The dipole polarizability of a state bound exactly at threshold, in three dimensions

One particle moves in the 3D continuum with H = −½∇² + V and V = (276r² − 36)/(1 + r²)². The positive function ψ = (1 + r²)⁻¹² solves Hψ = Eψ with E = 0, and so is the ground state. For W = r cos θ, bound α = 2⟨Wψ|(H − E)⁻¹|Wψ⟩/⟨ψ|ψ⟩ from both sides, using only averages in ψ. Bounds are rounded outwards. Widths are taken from the printed bounds; other table entries, intermediate steps and diagnostics use unrounded values.

As an exception, percentages come from the printed numbers.

The density ψ² has ⟨r²⟩ = 3/43 and ⟨r⁴⟩ = 15/1763. With u = rψ′/ψ, ⟨u²⟩ = 18/5, ⟨u²r²⟩ = 126/215 and ⟨u²r⁴⟩ = 1134/8815, and by parts ⟨2urᵏ⟩ = −(k + 3)⟨rᵏ⟩. The angular factor Y = cos θ has mean square 1/3, and −r²∇²Y = 2Y.

For a trial response Fψ, the energy above E is ½⟨|∇F|²⟩, so Hylleraas's principle reads α ≥ ⟨4FW − |∇F|²⟩. With F = f(r)Y this is (1/3)⟨4fr − f′² − 2f²/r²⟩. The best multiple of r gives Kirkwood's α ≥ (1/3)×(6/43)²/3 = 4/1849 ≈ 0.002163. Adding r³ gives the matrix [3, 15/43; 15/43, 165/1763] and source v = (6/43, 30/1763), so f = 3r/67 + r³/67 and α ≥ (1/3)×(768/118121) = 256/118121 ≈ 0.0021672.

From above, take any flow J that carries the induced charge, −∇·(ψ²J) = 2ψ²W. Then ⟨4FW − |∇F|²⟩ = ⟨|J|² − |J − ∇F|²⟩, so α ≤ ⟨|J|²⟩ (Thomson's principle), with no need for a gap. For J = aY r̂ + br∇Y, any a(r) fixes 2b = 2r² + ra′ + (2 + 2u)a, and α ≤ (1/3)⟨a² + 2b²⟩. A purely angular flow gives α ≤ (2/3)⟨r⁴⟩ = 10/1763 ≈ 0.005673. For a = c, the bound is (1/6)[60/1763 − 2×(18/43)c + Bc²], with B = 4×(18/5) − 6 = 42/5. At c = 15/301 it is α ≤ 1165/530663 ≈ 0.002196. Two terms have B = [42/5, 204/215; 204/215, 1686/8815] and the source 3v, so a = 3/67 + 3r²/67 and α ≤ 256/118121 ≈ 0.0021673.

With n terms on each side (powers 1, 3, 5, 7, … in f, and one lower in a):
n | ms | α ≥ | α ≤ | width/α
1 | 0.9 | 0.002163 | 0.002196 | 1.5%
2 | 2 | 256/118121 | 256/118121 | 0

The bounds meet, so J = ∇F and α is exact. Kirkwood's value, 4/1849, is 0.18% too low. The continuum starts at E itself, so no bound that divides by a gap applies.